Density-matrix bounds for phosphinoethylene (H₂CCHPH₂) as it twists about C1–C2, (6e, 6o)

The model geometry is C1, with these bond lengths in Å: C1–C2 1.34; C2–P 1.83; C1–H1 1.09; C1–H2 1.09; C2–H3 1.09; P–H4 1.42; P–H5 1.43. Angles: P–C2–C1 126°, H3–C2–C1 119°, H1–C1–C2 122°, H2–C1–C2 121°, H4–P–C2 97°, H5–P–C2 97°. Dihedrals: P–C2–C1–H1 −6°, H2–C1–C2–P 174°, H4–P–C2–C1 24°, H5–P–C2–C1 118°, H3–C2–C1–H1 −179°. From there the two halves turn rigidly about C1–C2, until the dihedral H1–C1–C2–P is θ = 0°, 20°, 40°, 55°, 70°, 80° and 90°. At each point H is the Coulomb Hamiltonian of 6 electrons in the 6 natural orbitals of a singlet CASSCF/cc-pVDZ solution, with 13 inner orbitals kept full. This finite model is defined by its integrals in double precision, and its lower bounds say nothing about the continuum.

Orbitals at 0° (main atomic weights):
1: σ(C1–C2); C2 2p 31%, C1 2s 27%, C1 2p 22%
2: σ(C1–H1); C1 2p 50%, H1 1s 35%
3: π(C1–C2); C1 2p 50%, C2 2p 48%
4: π*(C1–C2); C1 2p 50%, C2 2p 48%
5: σ*(C1–C2, C1–H1); H1 1s 38%, C1 2s 33%
6: σ*(C1–C2, C1–H1); C1 2p 41%, C2 2s 19%, C2 2p 18%

E(θ) is H's lowest singlet eigenvalue, in millihartree (mEh) from −419.350 hartree. The correlation energy will mean its depth below the restricted Hartree–Fock solution of H that is reached from Φ, the closed-shell determinant of these orbitals with most weight in that state. How do the lower bounds hold up along this path, and do MP2 or coupled cluster fall below them?

Energy bounds are rounded outwards (lower ones down, upper ones up), and MP2, CCSD and CCSD(T) energies towards E. The bounds' gaps, and the percentages that follow, come from the printed numbers.

⟨H⟩ is linear in the one- and two-electron density matrices (the moments), so its minimum under conditions that every state obeys is a lower bound, here certified in interval arithmetic. The minimizing moments are called the optimum. With annihilators a, occupations n = a†a and their total N, ⟨B†B⟩ ≥ 0 for any linear combination B of monomials aa (D), a†a† (Q) or a†a (G). For aaa (T1) or a†aa (T2), the three-electron terms cancel in ⟨B†B + BB†⟩ ≥ 0. The moments are spin-invariant, and obey the sum rules ⟨X(N − 6)⟩ = ⟨XS_z⟩ = 0 for X = 1 or a†a.

Full CI gives the trial state Ψ, which is numerically exact, so the gaps below are the lower bounds' own slack.
θ | natural occupations | weight of Φ | correlation energy | E ≤
0° | 1.98 1.98 1.93 0.07 0.02 0.02 | 0.95 | 75.3 | −75.094
20° | 1.98 1.98 1.92 0.08 0.02 0.02 | 0.94 | 76.4 | −62.970
40° | 1.98 1.98 1.90 0.10 0.02 0.02 | 0.93 | 79.1 | −35.653
55° | 1.98 1.98 1.87 0.13 0.02 0.02 | 0.92 | 83.1 | −6.210
70° | 1.98 1.98 1.74 0.27 0.02 0.02 | 0.85 | 92.1 | 27.932
80° | 1.99 1.98 1.34 0.66 0.02 0.01 | 0.66 | 112 | 46.124
90° | 1.99 1.98 1.37 0.63 0.02 0.01 | 0.67 | 109 | 45.383

Lower bounds, with each gap as a share of the correlation energy:
θ | DQ | DQG | DQG+T1 | DQG+T1+T2
0° | −276 (267%) | −79.96 (6.5%) | −76.080 (1.3%) | −75.234 (0.19%)
20° | −261.5 (260%) | −67.98 (6.6%) | −63.966 (1.3%) | −63.108 (0.18%)
40° | −228.8 (244%) | −41.02 (6.8%) | −36.671 (1.3%) | −35.786 (0.17%)
55° | −190.8 (222%) | −12.08 (7.1%) | −7.254 (1.3%) | −6.335 (0.15%)
70° | −140.2 (183%) | 21.18 (7.3%) | 26.829 (1.2%) | 27.830 (0.11%)
80° | −103.3 (133%) | 38.85 (6.5%) | 45.043 (0.97%) | 46.054 (0.063%)
90° | −104.0 (137%) | 38.14 (6.6%) | 44.304 (0.99%) | 45.311 (0.066%)
mean seconds | 0.09 | 0.1 | 0.3 | 1.7

Next is the DQG optimum, uncertified. An eigenvalue is the least value of a condition's mean square over B with coefficients of norm 1 (– if above −10⁻⁵).
θ | DQG gap | largest difference from Ψ's occupations | T1 eigenvalue | T2 eigenvalue | gap closed by T1
0° | 4.866 | 0.0072 | −0.0035 | −0.0055 | 80%
20° | 5.01 | 0.0079 | −0.0036 | −0.0056 | 80%
40° | 5.367 | 0.0094 | −0.0038 | −0.0059 | 81%
55° | 5.87 | 0.012 | −0.0040 | −0.0063 | 82%
70° | 6.752 | 0.013 | −0.0043 | −0.0065 | 84%
80° | 7.274 | 0.0050 | −0.0053 | −0.0083 | 85%
90° | 7.243 | 0.0055 | −0.0053 | −0.0081 | 85%

At 0°, Ψ has the leading weights |222000⟩ 0.946, |220200⟩ 0.029, |121110⟩ 0.0043 (digits are occupations of that point's natural orbitals, in order). The DQG optimum violates T1, for example on orbitals 1 [σ(C1–C2)], 2 [σ(C1–H1)] and 5, 6 [σ*(C1–C2, C1–H1)]. Take B₁ = a₆↑a₁↓a₁↑ and B₂ = a₅↑a₂↑a₁↓ (braces are anticommutators).
rounded mean of | Ψ | DQG
{B₁†, B₁} = n₁↑n₁↓n₆↑ + (1−n₁↑)(1−n₁↓)(1−n₆↑) = 1 − n₁↑ − n₁↓ − n₆↑ + n₁↑n₁↓ + n₁↑n₆↑ + n₁↓n₆↑ | 0.0061 | 0.0072
{B₂†, B₂} = n₁↓n₂↑n₅↑ + (1−n₁↓)(1−n₂↑)(1−n₅↑) | 0.0040 | 0.0019
{B₁†, B₂} = −[n₁↓ + (1−n₁↓)]a†₁↑a†₆↑a₅↑a₂↑ = −a†₁↑a†₆↑a₅↑a₂↑ | 0.0045 | 0.0048
In the last column the cross term's size exceeds the Cauchy–Schwarz limit √(0.0072×0.0019) = 0.0037. For B = B₁ − 2B₂, ⟨B†B + BB†⟩ = 0.0072 + 4×0.0019 − 4×0.0048 = −0.0044, against 0.0041 in Ψ. Alone, this 2×2 block gives E ≥ −79.82, closing 2.9% of the gap.

That optimum also violates T2, for example on orbitals 1 [σ(C1–C2)], 2 [σ(C1–H1)], 4 [π*(C1–C2)] and 5, 6 [σ*(C1–C2, C1–H1)]. Take B₁ = a†₄↓a₆↑a₁↑ and B₂ = a†₄↓a₅↑a₂↑.
rounded mean of | Ψ | DQG
{B₁†, B₁} = n₁↑(1−n₄↓)n₆↑ + (1−n₁↑)n₄↓(1−n₆↑) = n₄↓ − n₁↑n₄↓ + n₁↑n₆↑ − n₄↓n₆↑ | 0.0055 | 0.0070
{B₂†, B₂} = n₂↑(1−n₄↓)n₅↑ + (1−n₂↑)n₄↓(1−n₅↑) | 0.0045 | 0.0016
{B₁†, B₂} = [(1−n₄↓) + n₄↓]a†₁↑a†₆↑a₅↑a₂↑ = a†₁↑a†₆↑a₅↑a₂↑ | −0.0045 | −0.0048
In the last column the cross term's size exceeds the Cauchy–Schwarz limit √(0.0070×0.0016) = 0.0033. For B = B₁ + 2B₂, ⟨B†B + BB†⟩ = 0.0070 + 4×0.0016 − 4×0.0048 = −0.0058, against 0.0055 in Ψ. Alone, this 2×2 block gives E ≥ −79.88, closing 1.6% of the gap.

At 80°, where the DQG gap is largest in mEh, Ψ has the leading weights |222000⟩ 0.656, |220200⟩ 0.321, |202020⟩ 0.0044. The DQG optimum violates T1, for example on orbitals 2 [σ(C1–H1)], 3, 4 [nonbonding] and 5 [σ*(C1–H1)]. Take B₁ = a₅↓a₅↑a₄↑, B₂ = a₄↑a₂↓a₂↑ and B₃ = a₅↑a₃↓a₂↑.
rounded mean of | Ψ | DQG
{B₁†, B₁} = n₄↑n₅↑n₅↓ + (1−n₄↑)(1−n₅↑)(1−n₅↓) = 1 − n₄↑ − n₅↑ − n₅↓ + n₄↑n₅↑ + n₄↑n₅↓ + n₅↑n₅↓ | 0.6628 | 0.6634
{B₂†, B₂} = n₂↑n₂↓n₄↑ + (1−n₂↑)(1−n₂↓)(1−n₄↑) | 0.3300 | 0.3331
{B₃†, B₃} = n₂↑n₃↓n₅↑ + (1−n₂↑)(1−n₃↓)(1−n₅↑) | 0.0040 | 0.0024
{B₁†, B₂} = [n₄↑ + (1−n₄↑)]a†₅↑a†₅↓a₂↓a₂↑ = a†₅↑a†₅↓a₂↓a₂↑ | −0.0809 | −0.0889
{B₁†, B₃} = −[n₅↑ + (1−n₅↑)]a†₄↑a†₅↓a₃↓a₂↑ = −a†₄↑a†₅↓a₃↓a₂↑ | −0.0320 | −0.0393
{B₂†, B₃} = [n₂↑ + (1−n₂↑)]a†₂↓a†₄↑a₅↑a₃↓ = a†₂↓a†₄↑a₅↑a₃↓ | 0.0236 | 0.0294
For B = B₁ − B₂ + 13B₃, the last column gives ⟨B†B + BB†⟩ = 0.6634 + 0.3331 + 169×0.0024 + 2×0.0889 − 26×0.0393 − 26×0.0294 = −0.2063, against 0.3850 in Ψ. Alone, this 3×3 block gives E ≥ 39.00, closing 2.1% of the gap.

That optimum also violates T2, for example on orbitals 2 [σ(C1–H1)], 3, 4 [nonbonding] and 5 [σ*(C1–H1)]. Take B₁ = a†₃↓a₄↑a₂↑ and B₂ = a†₂↓a₅↑a₂↑.
rounded mean of | Ψ | DQG
{B₁†, B₁} = n₂↑(1−n₃↓)n₄↑ + (1−n₂↑)n₃↓(1−n₄↑) = n₃↓ − n₂↑n₃↓ + n₂↑n₄↑ − n₃↓n₄↑ | 0.3294 | 0.3320
{B₂†, B₂} = n₂↑(1−n₂↓)n₅↑ + (1−n₂↑)n₂↓(1−n₅↑) | 0.0033 | 0.0012
{B₁†, B₂} = −[n₂↑ + (1−n₂↑)]a†₂↓a†₄↑a₅↑a₃↓ = −a†₂↓a†₄↑a₅↑a₃↓ | −0.0236 | −0.0294
In the last column the cross term's size exceeds the Cauchy–Schwarz limit √(0.3320×0.0012) = 0.0200. For B = B₁ + 8B₂, ⟨B†B + BB†⟩ = 0.3320 + 64×0.0012 − 16×0.0294 = −0.0616, against 0.1630 in Ψ. Alone, this 2×2 block gives E ≥ 38.99, closing 1.9% of the gap.

At 90°, Ψ has the leading weights |222000⟩ 0.673, |220200⟩ 0.304, |202020⟩ 0.0045. The DQG optimum violates T1, for example on orbitals 2 [σ(C1–H1)], 3, 4 [nonbonding] and 5 [σ*(C1–H1)]. Take B₁ = a₅↓a₅↑a₄↑, B₂ = a₄↑a₂↓a₂↑ and B₃ = a₅↑a₃↓a₂↑.
rounded mean of | Ψ | DQG
{B₁†, B₁} = n₄↑n₅↑n₅↓ + (1−n₄↑)(1−n₅↑)(1−n₅↓) = 1 − n₄↑ − n₅↑ − n₅↓ + n₄↑n₅↑ + n₄↑n₅↓ + n₅↑n₅↓ | 0.6796 | 0.6801
{B₂†, B₂} = n₂↑n₂↓n₄↑ + (1−n₂↑)(1−n₂↓)(1−n₄↑) | 0.3132 | 0.3163
{B₃†, B₃} = n₂↑n₃↓n₅↑ + (1−n₂↑)(1−n₃↓)(1−n₅↑) | 0.0040 | 0.0025
{B₁†, B₂} = [n₄↑ + (1−n₄↑)]a†₅↑a†₅↓a₂↓a₂↑ = a†₅↑a†₅↓a₂↓a₂↑ | −0.0808 | −0.0887
{B₁†, B₃} = −[n₅↑ + (1−n₅↑)]a†₄↑a†₅↓a₃↓a₂↑ = −a†₄↑a†₅↓a₃↓a₂↑ | −0.0319 | −0.0394
{B₂†, B₃} = [n₂↑ + (1−n₂↑)]a†₂↓a†₄↑a₅↑a₃↓ = a†₂↓a†₄↑a₅↑a₃↓ | 0.0228 | 0.0285
For B = B₁ − B₂ + 13B₃, the last column gives ⟨B†B + BB†⟩ = 0.6801 + 0.3163 + 169×0.0025 + 2×0.0887 − 26×0.0394 − 26×0.0285 = −0.1691, against 0.4082 in Ψ. Alone, this 3×3 block gives E ≥ 38.26, closing 1.7% of the gap.

MP2, CCSD (iterated from the CISD amplitudes) and CCSD(T) are floating-point values for the same H, on the restricted Hartree–Fock solution that Φ relaxes to. A value below a lower bound is marked with the first rung that shows it. Unmarked values lie above E.
θ | HOMO–LUMO gap (hartree) | MP2 | CCSD | CCSD(T)
0° | 0.65 | −57.3 | −74.78 | −74.88
20° | 0.63 | −44.4 | −62.65 | −62.75
40° | 0.58 | −14.9 | −35.31 | −35.42
55° | 0.52 | 18.3 | −5.85 | −5.96
70° | 0.42 | 63.1 | 28.30 | 28.17
80° | 0.34 | 104.6 | 46.39 | 45.978 < DQG+T1+T2
90° | 0.34 | 101.4 | 45.66 | 45.297 < DQG+T1+T2
CCSD(T) is below this H's exact energy at 80° and 90°, at 80° by at least 46.054 − 45.978 = 0.076 mEh (0.068% of the correlation energy).

One point's lower bound and another's upper bound enclose E(80°) − E(0°), which the trial energies put at 121.218.
conditions | at least | at most | width over that
DQG | 38.85 − (−75.094) = 113.944 | 46.124 − (−79.96) = 126.084 | 10%
DQG+T1 | 45.043 − (−75.094) = 120.137 | 46.124 − (−76.080) = 122.204 | 1.7%
DQG+T1+T2 | 46.054 − (−75.094) = 121.148 | 46.124 − (−75.234) = 121.358 | 0.17%
DQG proves that 0° is the lowest of these points in this orbital space, whereas DQ cannot rule out 20°, 40°, 55°, 70°, 80° or 90°.